3 fermions (2 up, 1 down) with linear attraction and Coulomb repulsion in 2D

In the 2D continuum (ħ = 1), 3 fermions (2 up, 1 down) have H = Σ pᵢ²/2 + Σ (1/(4rᵢⱼ) + rᵢⱼ), with 3 pairs. Bound the lowest energy E at zero total momentum.

Final and intermediate bounds are rounded outwards (lower ones down, upper ones up), with their coefficients rounded in the safe direction. Gaps come from the printed numbers.

1. Hall and Post's identity. At zero total momentum Σ pᵢ² = Σ (pᵢ − pⱼ)²/3, so H is 2/3 of a sum over pairs of h = −∇² + 3/(8r) + 3r/2. Total spin at least 1/2 makes at least 3·3·1/8 + 3/8 = 3/2 of the 3 pairs triplets on average, and those are odd in r. Odd levels lie higher, so that least number is the worst case.

2. A Coulomb envelope. Positive powers of r are convex in 1/r, so they lie above their tangents, and −∇² − g/r ≥ −g²/(2ℓ + 1)² at angular momentum ℓ.
Touching at r = 0.8, h ≥ −∇² + 2.4 − 0.585/r ≥ 2.4 − 0.585²/1 ≥ 2.0577 for even pairs.
Touching at r = 1.5, h ≥ −∇² + 4.5 − 3/r ≥ 4.5 − 3²/9 = 3.5 for odd pairs.
So E ≥ 2.0577 + 3.5 ≥ 5.557.

3. Local energies. If φu > 0 and Q = r(h − ε)(φu)/φ ≥ 0, then h ≥ ε at that angular momentum, by Barta's inequality. The polynomial u is the series solution of Q = 0, cut off and rounded down.
Even pairs are lowest at ℓ = 0.
ε = 2.3, φ = exp(−r): Q = −ru″ − (1 − 2r)u′ + (1.375 − 3.3r + 1.5r²)u.
Then u = 1 + 1.3r gives Q ≥ 0.075 + 1.08r − 2.79r² + 1.95r³ ≥ 0, as 2.79² ≤ 4·1.08·1.95.
ε = 2.64, φ = exp(−1.6r): Q = −ru″ − (1 − 3.2r)u′ + (1.975 − 5.2r + 1.5r²)u.
Then u = 1 + 1.97r + 1.24r² gives Q ≥ 0.005 + 0.03475r + 1.641r² − 3.493r³ + 1.86r⁴ ≥ 0, as 3.493² ≤ 4·1.641·1.86.
ε = 2.74, φ = exp(−2.1r): Q = −ru″ − (1 − 4.2r)u′ + (2.475 − 7.15r + 1.5r²)u.
Then u = 1 + 2.475r + 2.342r² + 1.030r³ gives Q ≥ 0.002625r + 0.003r² + 2.4944r³ − 3.8515r⁴ + 1.545r⁵ ≥ 0, as 3.8515² ≤ 4·2.4944·1.545.
Odd pairs are lowest at ℓ = 1.
ε = 3.7, φ = r·exp(−1.4r): Q = −ru″ − (3 − 2.8r)u′ + (4.575 − 5.66r + 1.5r²)u.
Then u = 1 + 1.52r gives Q ≥ 0.015 + 5.55r − 7.104r² + 2.28r³ ≥ 0, as 7.104² ≤ 4·5.55·2.28.
ε = 3.84, φ = r·exp(−1.8r): Q = −ru″ − (3 − 3.6r)u′ + (5.775 − 7.08r + 1.5r²)u.
Then u = 1 + 1.925r + 1.370r² gives Q ≥ 0.006875r + 5.6467r² − 6.8121r³ + 2.055r⁴ ≥ 0, as 6.8121² ≤ 4·5.6467·2.055.
ε = 3.96, φ = r·exp(−2.5r): Q = −ru″ − (3 − 5r)u′ + (7.875 − 10.21r + 1.5r²)u.
Then u = 1 + 2.625r + 2.948r² + 1.826r³ + 0.6503r⁴ gives Q ≥ 0.002875r + 0.00425r² + 0.00097r³ + 3.9056r⁴ − 3.9006r⁵ + 0.97545r⁶ ≥ 0, as 3.9006² ≤ 4·3.9056·0.97545.
The first polynomials give E ≥ 2.3 + 3.7 = 6, and the last E ≥ 2.74 + 3.96 = 6.7.

4. A trial state. Fill the unit oscillator's orbitals, labelled by right and left circular quanta: (0,0) (1,0) for spin up; (0,0) for spin down. The pair distribution follows from the form factors ⟨a|e^(ik·r)|b⟩, quoted without e^(−x/2), where x = k²/2. Each mode contributes the Laguerre polynomial Lₙ(y) on the diagonal, and the squared modulus (m!/n!)y^(n−m)[Lₘ^(n−m)(y)]² between m < n quanta, with y = x/2. The squared form factors between different orbitals are x/2 for (0,0)(1,0).
The diagonal form factors sum to 3 − x/2, whose square is 9 − 3x + x²/4.
Exchange removes the sum of all squared moduli, 2 + x²/4 (spin up) and 1 (spin down).
Halving the rest, Σ⟨e^(ik·rᵢⱼ)⟩ = (3 − 3x/2)e^(−x). By Fourier transformation, xʲe^(−x) adds to ⟨rˢ⟩ the Gaussian's value times (−s/2)(1 − s/2)…(j − 1 − s/2).
In Σ⟨1/rᵢⱼ⟩ the powers of x count as 1, 1/2 times √(π/2), which gives (3 − 3/4)·√(π/2) ≤ 2.8200.
In Σ⟨rᵢⱼ⟩ the powers of x count as 1, −1/2 times √(π/2), which gives (3 + 3/4)·√(π/2) ≤ 4.7000.
No particle can lose a quantum, so the centre of mass is in its ground state, and the relative motion has the oscillator energy 1 + 2 = 3, half of it kinetic.

5. The upper bound. Stretching that state by t gives ⟨H⟩ ≤ 3/(2t²) + 0.705/t + 4.7t. At t = 0.92, E ≤ 6.863.

Result: 6.7 ≤ E ≤ 6.863. Relative to the trial state's kinetic energy, (3/2)/0.92² ≈ 1.77, the gaps are 73.8% (Coulomb envelope), 48.8% (first polynomial) and 9.2% (last polynomial). The pair's numerical solution, which guided each ε, would give 6.852 (uncertified).

Second case. 3 fermions (2 up, 1 down) have H = Σ pᵢ²/2 + Σ (1/(2rᵢⱼ) + rᵢⱼ), with 3 pairs.

1. Hall and Post's identity. At zero total momentum Σ pᵢ² = Σ (pᵢ − pⱼ)²/3, so H is 2/3 of a sum over pairs of h = −∇² + 3/(4r) + 3r/2. Total spin at least 1/2 makes at least 3·3·1/8 + 3/8 = 3/2 of the 3 pairs triplets on average, and those are odd in r.

2. A Coulomb envelope.
Touching at r = 0.93, h ≥ −∇² + 2.79 − 0.54735/r ≥ 2.79 − 0.54735²/1 ≥ 2.4904 for even pairs.
Touching at r = 1.56, h ≥ −∇² + 4.68 − 2.9004/r ≥ 4.68 − 2.9004²/9 ≥ 3.7452 for odd pairs.
So E ≥ 2.4904 + 3.7452 ≥ 6.235.

3. Local energies.
Even pairs are lowest at ℓ = 0.
ε = 2.9, φ = exp(−1.1r): Q = −ru″ − (1 − 2.2r)u′ + (1.85 − 4.11r + 1.5r²)u.
Then u = 1 + 1.85r gives Q ≥ 3.382r − 6.104r² + 2.775r³ ≥ 0, as 6.104² ≤ 4·3.382·2.775.
ε = 3.09, φ = exp(−1.6r): Q = −ru″ − (1 − 3.2r)u′ + (2.35 − 5.65r + 1.5r²)u.
Then u = 1 + 2.35r + 1.84r² gives Q ≥ 0.0325r + 4.322r² − 6.871r³ + 2.76r⁴ ≥ 0, as 6.871² ≤ 4·4.322·2.76.
ε = 3.17, φ = exp(−2r): Q = −ru″ − (1 − 4r)u′ + (2.75 − 7.17r + 1.5r²)u.
Then u = 1 + 2.75r + 2.84r² + 1.36r³ gives Q ≥ 0.0325r + 0.0725r² + 3.822r³ − 5.492r⁴ + 2.04r⁵ ≥ 0, as 5.492² ≤ 4·3.822·2.04.
Odd pairs are lowest at ℓ = 1.
ε = 3.9, φ = r·exp(−1.3r): Q = −ru″ − (3 − 2.6r)u′ + (4.65 − 5.59r + 1.5r²)u.
Then u = 1 + 1.5r gives Q ≥ 0.15 + 5.28r − 6.89r² + 2.25r³ ≥ 0, as 6.89² ≤ 4·5.28·2.25.
ε = 4.16, φ = r·exp(−2.1r): Q = −ru″ − (3 − 4.2r)u′ + (7.05 − 8.57r + 1.5r²)u.
Then u = 1 + 2.35r + 2.233r² + 1.057r³ gives Q ≥ 0.0035r + 0.00535r² + 5.1582r³ − 5.7090r⁴ + 1.5855r⁵ ≥ 0, as 5.7090² ≤ 4·5.1582·1.5855.
ε = 4.21, φ = r·exp(−2.4r): Q = −ru″ − (3 − 4.8r)u′ + (7.95 − 9.97r + 1.5r²)u.
Then u = 1 + 2.65r + 2.977r² + 1.821r³ + 0.6247r⁴ gives Q ≥ 0.0015r + 0.01085r² + 0.00086r³ + 3.2707r⁴ − 3.4968r⁵ + 0.93705r⁶ ≥ 0, as 3.4968² ≤ 4·3.2707·0.93705.
The first polynomials give E ≥ 2.9 + 3.9 = 6.8, and the last E ≥ 3.17 + 4.21 = 7.38.

4. A trial state. As in the last case.

5. The upper bound. Stretching that state by t gives ⟨H⟩ ≤ 3/(2t²) + 1.41/t + 4.7t. At t = 0.98, E ≤ 7.607.

Result: 7.38 ≤ E ≤ 7.607. Relative to the trial state's kinetic energy, (3/2)/0.98² ≈ 1.56, the gaps are 87.9% (Coulomb envelope), 51.7% (first polynomial) and 14.6% (last polynomial). The pair's numerical solution would give 7.569 (uncertified).